Temple and Schur bounds for Cu₄ as a centred triangle

All 4 sites are Cu²⁺ (s = 1/2). H = Σ J Sᵢ·Sⱼ over 6 bonds (model values, cm⁻¹):
J = 40 on 1–2
J = 30 on 1–3, 1–4
J = 10 on 2–3, 2–4, 3–4
Bound E(S), the lowest energy of total spin S, and find the ground state's spin.

Bounds are rounded outwards (lower ones down, upper ones up), and the squared elements w and the terms of Schur's sum are rounded up. Errors and differences come from the printed numbers.

With S(…) summing spins, H is H₀ = 10 S₂·S₄ + 10 S(2,4)·S₃ + 30 S₁·S(2,3,4) plus V = 10 S₁·S₂. If S(2,4) and S(2,3,4) have spins a and b, H₀ has Kambe's levels ε = −10 b(b+1) + 15 S(S+1) − 22.5. Also 10 S₁·S₂ ≥ −10×(1/2)×(1/2 + 1) = −7.5.

By Weyl, a sector's nth level is at least its nth ε − 7.5; ρ is this bound for n = 2. Its first Kambe state has ⟨H⟩ = η ≥ E, where each bond of V adds J × projection factors × the dot product of the groups it joins. V's squared elements w to other states follow from 6j symbols, and only nonzero ones are listed. Temple gives E ≥ η − Σw/(ρ − η) if η < ρ. The Schur complement gives E ≥ L if L < ρ and Σ w/(ε − 7.5 − L) ≤ η − L.

S = 1, 3 multiplets: (a, b) = (1, 3/2) at ε = −30, (0, 1/2) at 0, (1, 1/2) at 0.
  η = −30 + 10×(1/3)×(−5/4) = −205/6, between −34.1667 and −34.1666, and ρ = −7.5.
  To (0, 1/2) at 0: w = 10²×1/6 < 16.67
  To (1, 1/2) at 0: w = 10²×1/18 < 5.556
  Temple: E ≥ −34.1667 − 22.226/26.6666 ≥ −35.001.
  Schur: L = −34.976 works, as 16.67/27.476 + 5.556/27.476 ≤ 0.6068 + 0.2023 = 0.8091 ≤ 0.8093.

S = 0, 2 multiplets: (a, b) = (0, 1/2) at ε = −30, (1, 1/2) at −30.
  η = −30 + 0 = −30. The lowest ε is degenerate, so Weyl's E ≥ −37.5 stands.

Diagonalization certifies −34.8206 ≤ E(1) ≤ −34.8205. Errors from that upper end, relative to η − E ≈ −34.1666 + 34.8205 = 0.6539, with Schur and Ritz keeping the lowest Kambe states exactly:
  Weyl: ≥ −37.5 (410%)
  Temple: ≥ −35.001 (28%)
  1 state: ≥ −34.976 (24%), ≤ −34.1666 (100%)
Second-order perturbation theory, −34.1666 − 16.67/30 − 5.556/30 ≈ −34.907, is too low by 13% of η − E.

For other spins Weyl gives E(2) ≥ 22.5 from (1, 3/2). That leaves S = 0 and 1 open. With every sector diagonalized, E(0) ≤ −37.4999 and any other spin has E ≥ −34.8206, so 0 is lowest, by at least 2.6793 cm⁻¹.